From DQG towards DQG+T1+T2, one inequality at a time: cyanogen chloride (ClCN) with C–N at 2 Å, (6e, 6o)

The model geometry is linear, with these bond lengths in Å: C–Cl 1.63; C–N 1.16. From there C–N is set to 2 Å, the pieces moving rigidly. H is the Coulomb Hamiltonian of 6 electrons in the 6 natural orbitals of a ¹A₁ CASSCF/def2-SVP solution, with 12 inner orbitals (8 a₁, 2 b₁, 2 b₂) kept full. This finite model is defined by its integrals in double precision, and its lower bounds say nothing about the continuum.

Orbitals (C2v labels; main atomic weights):
1 (a₁): σ(C–N); N 2p 40%, C 2s 34%
2 (b₁), 3 (b₂): π(C–N); N 2p 59%, C 2p 39%
4 (b₁), 5 (b₂): π*(C–N); C 2p 54%, N 2p 41%
6 (a₁): σ*(C–N); N 2p 59%, C 2s 25%

The determinant Φ with occupations |222000⟩ lies at −551.0450 hartree. E is H's lowest singlet eigenvalue, in millihartree (mEh) from there, and −E will be called the correlation energy. Starting from the DQG lower bound, how much does each short violated inequality of type T1 or T2 buy?

Energy bounds are rounded outwards (lower ones down, upper ones up). The gaps and percentages that follow come from the printed numbers.

⟨H⟩ is linear in the one- and two-electron density matrices (the moments), so its minimum under conditions that every state obeys is a lower bound, here certified in interval arithmetic. The minimizing moments are called the optimum. With annihilators a, occupations n = a†a and their total N, ⟨B†B⟩ ≥ 0 for any linear combination B of monomials aa (D), a†a† (Q) or a†a (G). For aaa (T1) or a†aa (T2), the three-electron terms cancel in ⟨B†B + BB†⟩ ≥ 0. The moments are spin-invariant, and obey the sum rules ⟨X(N − 6)⟩ = ⟨XS_z⟩ = 0 for X = 1 or a†a.

Full CI (55 ¹A₁ functions) gives a state Ψ with the leading weights |222000⟩ 0.499, |202200⟩ 0.094, |220020⟩ 0.094, |211110⟩ 0.092, |112101⟩ 0.045, |121011⟩ 0.045 and occupations 1.752, 1.510, 1.510, 0.488, 0.488, 0.252. With such a weight, Φ may lie well above the Hartree–Fock determinant, which would make relative gaps look smaller. Ψ proves E ≤ −346.54 and is numerically exact, so a lower bound's gap to that is its own slack. DQG gives E ≥ −367.58, a gap of 6.1% of the correlation energy, and DQG+T1+T2 gives E ≥ −351.63 (1.5%, in 0.6 s). Each step below finds a few monomials that expose a violation in the last optimum, imposes the condition on all their combinations (a small block of its matrix), and minimizes again. Progress is given as a share of the way from DQG to DQG+T1+T2. Moments are uncertified, and those of the DQG optimum include the occupations 1.774, 1.502, 1.502, 0.494, 0.494, 0.233.

Step 1. The optimum violates T2 on orbitals 4, 5 [π*(C–N)] and 6 [σ*(C–N)]. Take B₁ = a†₄↓a₆↑a₅↑ and B₂ = a†₆↓a₅↑a₄↑ (braces are anticommutators).
rounded mean of | Ψ | DQG
{B₁†, B₁} = (1−n₄↓)n₅↑n₆↑ + n₄↓(1−n₅↑)(1−n₆↑) = n₄↓ − n₄↓n₅↑ − n₄↓n₆↑ + n₅↑n₆↑ | 0.109 | 0.127
{B₂†, B₂} = n₄↑n₅↑(1−n₆↓) + (1−n₄↑)(1−n₅↑)n₆↓ | 0.050 | −0.006
{B₁†, B₂} = [n₅↑ + (1−n₅↑)]a†₆↑a†₆↓a₄↓a₄↑ = a†₆↑a†₆↓a₄↓a₄↑ | 0.021 | 0.048
The last column's −0.006 for B₂ is already impossible, and the cross term makes it worse. For B = B₁ − 2B₂, ⟨B†B + BB†⟩ = 0.127 − 4×0.006 − 4×0.048 = −0.089, against 0.225 in Ψ. Then E ≥ −367.35, up by 0.23, and 1.4% of the way.

Step 2. The optimum violates T2 on orbitals 1 [σ(C–N)], 2, 3 [π(C–N)], 5 [π*(C–N)] and 6 [σ*(C–N)]. Take B₁ = a†₂↓a₆↑a₁↑ and B₂ = a†₂↓a₅↑a₃↑.
rounded mean of | Ψ | after step 1
{B₁†, B₁} = n₁↑(1−n₂↓)n₆↑ + (1−n₁↑)n₂↓(1−n₆↑) = n₂↓ − n₁↑n₂↓ + n₁↑n₆↑ − n₂↓n₆↑ | 0.021 | 0.007
{B₂†, B₂} = (1−n₂↓)n₃↑n₅↑ + n₂↓(1−n₃↑)(1−n₅↑) | 0.019 | 0.005
{B₁†, B₂} = [(1−n₂↓) + n₂↓]a†₁↑a†₆↑a₅↑a₃↑ = a†₁↑a†₆↑a₅↑a₃↑ | 0.010 | 0.021
In the last column the cross term's size exceeds the Cauchy–Schwarz limit √(0.007×0.005) = 0.006. For B = B₁ − B₂, ⟨B†B + BB†⟩ = 0.007 + 0.005 − 2×0.021 = −0.030, against 0.020 in Ψ. Then E ≥ −366.55, up by 0.80, and 6.5% of the way.

Step 3. The optimum violates T2 on orbitals 1 [σ(C–N)], 2, 3 [π(C–N)], 4 [π*(C–N)] and 6 [σ*(C–N)]. Take B₁ = a†₃↓a₄↑a₂↑ and B₂ = a†₃↓a₆↑a₁↑.
rounded mean of | Ψ | after step 2
{B₁†, B₁} = n₂↑(1−n₃↓)n₄↑ + (1−n₂↑)n₃↓(1−n₄↑) = n₃↓ − n₂↑n₃↓ + n₂↑n₄↑ − n₃↓n₄↑ | 0.019 | 0.001
{B₂†, B₂} = n₁↑(1−n₃↓)n₆↑ + (1−n₁↑)n₃↓(1−n₆↑) | 0.021 | 0.000
{B₁†, B₂} = [(1−n₃↓) + n₃↓]a†₂↑a†₄↑a₆↑a₁↑ = a†₂↑a†₄↑a₆↑a₁↑ | −0.010 | −0.019
In the last column B₂ has a mean square of about zero, which by Cauchy–Schwarz leaves no room for such a cross term. For B = B₁ + B₂, ⟨B†B + BB†⟩ = 0.001 + 0.000 − 2×0.019 = −0.037, against 0.020 in Ψ. Then E ≥ −365.59, up by 0.96, and 12% of the way.

Step 4. The optimum violates T1 on orbitals 1 [σ(C–N)], 2, 3 [π(C–N)], 5 [π*(C–N)] and 6 [σ*(C–N)]. Take B₁ = a₅↑a₃↑a₂↑ and B₂ = a₆↑a₂↑a₁↑.
rounded mean of | Ψ | after step 3
{B₁†, B₁} = n₂↑n₃↑n₅↑ + (1−n₂↑)(1−n₃↑)(1−n₅↑) = 1 − n₂↑ − n₃↑ − n₅↑ + n₂↑n₃↑ + n₂↑n₅↑ + n₃↑n₅↑ | 0.018 | 0.013
{B₂†, B₂} = n₁↑n₂↑n₆↑ + (1−n₁↑)(1−n₂↑)(1−n₆↑) | 0.019 | 0.003
{B₁†, B₂} = −[n₂↑ + (1−n₂↑)]a†₃↑a†₅↑a₆↑a₁↑ = −a†₃↑a†₅↑a₆↑a₁↑ | −0.010 | −0.017
In the last column the cross term's size exceeds the Cauchy–Schwarz limit √(0.013×0.003) = 0.006. For B = B₁ + B₂, ⟨B†B + BB†⟩ = 0.013 + 0.003 − 2×0.017 = −0.018, against 0.017 in Ψ. Then E ≥ −365.37, up by 0.22, and 14% of the way.

Step 5. The optimum violates T1 on orbitals 1 [σ(C–N)], 2, 3 [π(C–N)], 4 [π*(C–N)] and 6 [σ*(C–N)]. Take B₁ = a₄↑a₃↑a₂↑ and B₂ = a₆↑a₃↑a₁↑.
rounded mean of | Ψ | after step 4
{B₁†, B₁} = n₂↑n₃↑n₄↑ + (1−n₂↑)(1−n₃↑)(1−n₄↑) = 1 − n₂↑ − n₃↑ − n₄↑ + n₂↑n₃↑ + n₂↑n₄↑ + n₃↑n₄↑ | 0.018 | 0.010
{B₂†, B₂} = n₁↑n₃↑n₆↑ + (1−n₁↑)(1−n₃↑)(1−n₆↑) | 0.019 | 0.000
{B₁†, B₂} = [n₃↑ + (1−n₃↑)]a†₂↑a†₄↑a₆↑a₁↑ = a†₂↑a†₄↑a₆↑a₁↑ | −0.010 | −0.015
In the last column B₂ has a mean square of about zero, which by Cauchy–Schwarz leaves no room for such a cross term. For B = B₁ + B₂, ⟨B†B + BB†⟩ = 0.010 + 0.000 − 2×0.015 = −0.020, against 0.017 in Ψ. Then E ≥ −365.15, up by 0.22, and 15% of the way.

Step 6. The optimum violates T2 on orbitals 1 [σ(C–N)], 3 [π(C–N)], 4, 5 [π*(C–N)] and 6 [σ*(C–N)]. Take B₁ = a†₄↓a₅↑a₁↑ and B₂ = a†₄↓a₆↑a₃↑.
rounded mean of | Ψ | after step 5
{B₁†, B₁} = n₁↑(1−n₄↓)n₅↑ + (1−n₁↑)n₄↓(1−n₅↑) = n₄↓ − n₁↑n₄↓ + n₁↑n₅↑ − n₄↓n₅↑ | 0.139 | 0.181
{B₂†, B₂} = n₃↑(1−n₄↓)n₆↑ + (1−n₃↑)n₄↓(1−n₆↑) | 0.078 | 0.038
{B₁†, B₂} = [(1−n₄↓) + n₄↓]a†₁↑a†₅↑a₆↑a₃↑ = a†₁↑a†₅↑a₆↑a₃↑ | 0.076 | 0.094
In the last column the cross term's size exceeds the Cauchy–Schwarz limit √(0.181×0.038) = 0.083. For B = B₁ − 2B₂, ⟨B†B + BB†⟩ = 0.181 + 4×0.038 − 4×0.094 = −0.043, against 0.147 in Ψ. Then E ≥ −365.03, up by 0.12, and 16% of the way.

Step 7. The optimum violates T2 on orbitals 1 [σ(C–N)], 2, 3 [π(C–N)], 4, 5 [π*(C–N)] and 6 [σ*(C–N)]. Take B₁ = a†₂↓a₆↑a₃↑, B₂ = a†₄↓a₆↑a₅↑ and B₃ = a†₂↓a₅↑a₁↑.
rounded mean of | Ψ | after step 6
{B₁†, B₁} = (1−n₂↓)n₃↑n₆↑ + n₂↓(1−n₃↑)(1−n₆↑) = n₂↓ − n₂↓n₃↑ − n₂↓n₆↑ + n₃↑n₆↑ | 0.140 | 0.183
{B₂†, B₂} = (1−n₄↓)n₅↑n₆↑ + n₄↓(1−n₅↑)(1−n₆↑) | 0.109 | 0.124
{B₃†, B₃} = n₁↑(1−n₂↓)n₅↑ + (1−n₁↑)n₂↓(1−n₅↑) | 0.077 | 0.038
{B₁†, B₂} = [n₆↑ + (1−n₆↑)]a†₃↑a†₄↓a₅↑a₂↓ = a†₃↑a†₄↓a₅↑a₂↓ | −0.033 | −0.062
{B₁†, B₃} = [(1−n₂↓) + n₂↓]a†₃↑a†₆↑a₅↑a₁↑ = a†₃↑a†₆↑a₅↑a₁↑ | 0.076 | 0.092
{B₂†, B₃} = −[n₅↑ + (1−n₅↑)]a†₂↓a†₆↑a₄↓a₁↑ = −a†₂↓a†₆↑a₄↓a₁↑ | −0.012 | 0.020
For B = B₁ + B₂ − 2B₃, the last column gives ⟨B†B + BB†⟩ = 0.183 + 0.124 + 4×0.038 − 2×0.062 − 4×0.092 − 4×0.020 = −0.113, against 0.235 in Ψ. Then E ≥ −364.52, up by 0.51, and 19% of the way.

Step 8. The optimum violates T1 on orbitals 1 [σ(C–N)], 2 [π(C–N)], 4 [π*(C–N)] and 6 [σ*(C–N)]. Take B₁ = a₆↑a₂↓a₂↑, B₂ = a₄↑a₂↓a₁↑ and B₃ = a₄↓a₂↑a₁↑.
rounded mean of | Ψ | after step 7
{B₁†, B₁} = n₂↑n₂↓n₆↑ + (1−n₂↑)(1−n₂↓)(1−n₆↑) = 1 − n₂↑ − n₂↓ − n₆↑ + n₂↑n₂↓ + n₂↑n₆↑ + n₂↓n₆↑ | 0.182 | 0.182
{B₂†, B₂} = n₁↑n₂↓n₄↑ + (1−n₁↑)(1−n₂↓)(1−n₄↑) | 0.051 | 0.061
{B₃†, B₃} = n₁↑n₂↑n₄↓ + (1−n₁↑)(1−n₂↑)(1−n₄↓) | 0.021 | 0.006
{B₁†, B₂} = [n₂↓ + (1−n₂↓)]a†₂↑a†₆↑a₄↑a₁↑ = a†₂↑a†₆↑a₄↑a₁↑ | −0.076 | −0.096
{B₁†, B₃} = −[n₂↑ + (1−n₂↑)]a†₂↓a†₆↑a₄↓a₁↑ = −a†₂↓a†₆↑a₄↓a₁↑ | −0.012 | 0.014
{B₂†, B₃} = [n₁↑ + (1−n₁↑)]a†₂↓a†₄↑a₄↓a₂↑ = a†₂↓a†₄↑a₄↓a₂↑ | 0.013 | 0.015
For B = B₁ + 2B₂ − 2B₃, the last column gives ⟨B†B + BB†⟩ = 0.182 + 4×0.061 + 4×0.006 − 4×0.096 − 4×0.014 − 8×0.015 = −0.110, against 0.110 in Ψ. Then E ≥ −364.45, up by 0.07, and 20% of the way.

Some later steps, taken in the same way:
step | type | the block's lowest eigenvalue | E ≥ | of the way | gap over −E
10 | T1 | −0.0038 | −364.32 | 20% | 5.1%
15 | T2 | −0.0033 | −364.03 | 22% | 5.0%
20 | T2 | −0.0067 | −363.27 | 27% | 4.8%
30 | T2 | −0.0051 | −362.41 | 32% | 4.6%
40 | T1 | −0.0045 | −361.90 | 36% | 4.4%

At step 10, withdrawing the block of step 1, 2, 3, 4, 5, 6, 7 or 8 would cost under 0.01, under 0.01, under 0.01, 0.80, 0.41, under 0.01, 0.51 or 0.06 mEh. After step 40, the whole matrices still have an eigenvalue of −0.019 in T1 and −0.031 in T2.